An SU(N) antiferromagnet on a graph of nine sites and ten bonds

Each site has one of N colours A, B, …, and Pᵢⱼ swaps two sites. Enclose the lowest eigenvalue E₀ of
  (a) H = P₁₂ + 2P₂₃ + 2P₂₄ + 2P₂₅ + 2P₂₆ + 2P₄₇ + 2P₅₇ + 2P₆₇ + 2P₇₈ + P₇₉, with N = 3
  (b) H = 3P₁₂ + 3P₂₃ + 4P₂₄ + 4P₂₅ + 4P₂₆ + 3P₄₇ + 3P₅₇ + P₆₇ + 3P₇₈ + 3P₇₉, with N = 3
  (c) H = 4P₁₂ + P₂₃ + 4P₂₄ + 4P₂₅ + 4P₂₆ + P₄₇ + P₅₇ + P₆₇ + 4P₇₈ + 4P₇₉, with N = 3
  (d) H = 3P₁₂ + 3P₂₃ + 3P₂₄ + P₂₅ + 3P₂₆ + 3P₄₇ + 2P₅₇ + 3P₆₇ + 3P₇₈ + P₇₉, with N = 3

Bounds are rounded outwards (lower ones down, upper ones up). Percentages come from the rounded numbers as printed.

(a) Each swap is ±1, so E₀ ≥ −18. A group of sites is classified by Young diagrams of at most N rows, written by their row lengths. The sum of the swaps of a new site with the group equals the content of the new box, its column minus its row (Jucys and Murphy). Too few colours forbid the lowest contents. Split H into the left sides of
  P₂₃ + P₂₄ + P₂₅ + P₂₆ ≥ −2: site 2's box has content at least 1 − N = −2
  P₁₂ + P₂₃ + P₂₄ + P₂₅ + P₂₆ ≥ −2: site 2's box has content at least −2
  P₄₇ + P₅₇ + P₆₇ + P₇₈ ≥ −2: site 7's box has content at least −2
  P₄₇ + P₅₇ + P₆₇ + P₇₈ + P₇₉ ≥ −2: site 7's box has content at least −2
The shared terms add up: 1 + 1 = 2 for P₂₃, P₂₄, P₂₅, P₂₆, P₄₇, P₅₇, P₆₇, P₇₈. So E₀ ≥ −8.

For an upper bound, take the antisymmetric states of colours A on site 1; ABC on sites 2, 5 and 6; A on site 3; ABC on sites 4, 7 and 8; A on site 9. A swap is −1 within a group, and between groups its mean is the chance that the two colours agree. So ⟨H⟩ = 1/3 + 2·(1/3) + 2·(1/3) + 2·(−1) + 2·(−1) + 2·(−1) + 2·(1/3) + 2·(1/3) + 2·(−1) + 1/3 = −14/3 ≤ −4.6666.

Hence −8 ≤ E₀ ≤ −4.6666, a gap of 31% of the trial energy's depth below the spectrum's mean (at 6).

(b) Each swap is ±1, so E₀ ≥ −31. Split H into the left sides of
  P₂₄ + P₂₅ + P₂₆ ≥ −2: site 2's box has content at least −2
  3(P₁₂ + P₂₃ + P₂₄ + P₂₅ + P₂₆) ≥ −6: site 2's box has content at least −2
  2(P₄₇ + P₅₇ + P₇₈ + P₇₉) ≥ −4: site 7's box has content at least −2
  P₄₇ + P₅₇ + P₆₇ + P₇₈ + P₇₉ ≥ −2: site 7's box has content at least −2
Here 1 + 3 = 4 for P₂₄, P₂₅, P₂₆; 2 + 1 = 3 for P₄₇, P₅₇, P₇₈, P₇₉. So E₀ ≥ −14.

For an upper bound, take the antisymmetric states of colours AC on sites 1 and 3; ABC on sites 2, 5 and 6; ABC on sites 4, 7 and 8; B on site 9. So ⟨H⟩ = 3·(1/3) + 3·(1/3) + 4·(1/3) + 4·(−1) + 4·(−1) + 3·(−1) + 3·(1/3) + 1/3 + 3·(−1) + 3·(1/3) = −25/3 ≤ −8.3333.

Hence −14 ≤ E₀ ≤ −8.3333, a gap of 30% of the trial energy's depth below the spectrum's mean (at 31/3).

(c) Each swap is ±1, so E₀ ≥ −28. Split H into the left sides of
  3(P₁₂ + P₂₄ + P₂₅ + P₂₆) ≥ −6: site 2's box has content at least −2
  P₁₂ + P₂₃ + P₂₄ + P₂₅ + P₂₆ ≥ −2: site 2's box has content at least −2
  P₄₇ + P₇₈ + P₇₉ ≥ −2: site 7's box has content at least −2
  P₅₇ + P₇₈ + P₇₉ ≥ −2: site 7's box has content at least −2
  P₆₇ + P₇₈ + P₇₉ ≥ −2: site 7's box has content at least −2
  P₇₈ + P₇₉ ≥ −2
Here 1 + 1 + 1 + 1 = 4 for P₇₈, P₇₉; 3 + 1 = 4 for P₁₂, P₂₄, P₂₅, P₂₆. So E₀ ≥ −16.

For an upper bound, take the antisymmetric states of colours AB on sites 1 and 3; ABC on sites 2, 4 and 6; A on site 5; ABC on sites 7, 8 and 9. So ⟨H⟩ = 4·(1/3) + 1/3 + 4·(−1) + 4·(1/3) + 4·(−1) + 1/3 + 1/3 + 1/3 + 4·(−1) + 4·(−1) = −12.

Hence −16 ≤ E₀ ≤ −12, a gap of 19% of the trial energy's depth below the spectrum's mean (at 28/3).

(d) Each swap is ±1, so E₀ ≥ −25. Split H into the left sides of
  2(P₁₂ + P₂₃ + P₂₄ + P₂₆) ≥ −4: site 2's box has content at least −2
  P₁₂ + P₂₃ + P₂₄ + P₂₅ + P₂₆ ≥ −2: site 2's box has content at least −2
  P₄₇ + P₆₇ + P₇₈ ≥ −2: site 7's box has content at least −2
  P₄₇ + P₅₇ + P₆₇ + P₇₈ ≥ −2: site 7's box has content at least −2
  P₄₇ + P₅₇ + P₆₇ + P₇₈ + P₇₉ ≥ −2: site 7's box has content at least −2
Here 2 + 1 = 3 for P₁₂, P₂₃, P₂₄, P₂₆; 1 + 1 + 1 = 3 for P₄₇, P₆₇, P₇₈; 1 + 1 = 2 for P₅₇. So E₀ ≥ −12.

For an upper bound, take the antisymmetric states of colours ABC on sites 1, 2 and 3; ABC on sites 4, 6 and 7; A on site 5; B on site 8; C on site 9. So ⟨H⟩ = 3·(−1) + 3·(−1) + 3·(1/3) + 1/3 + 3·(1/3) + 3·(−1) + 2·(1/3) + 3·(−1) + 3·(1/3) + 1/3 = −23/3 ≤ −7.6666.

Hence −12 ≤ E₀ ≤ −7.6666, a gap of 27% of the trial energy's depth below the spectrum's mean (at 25/3).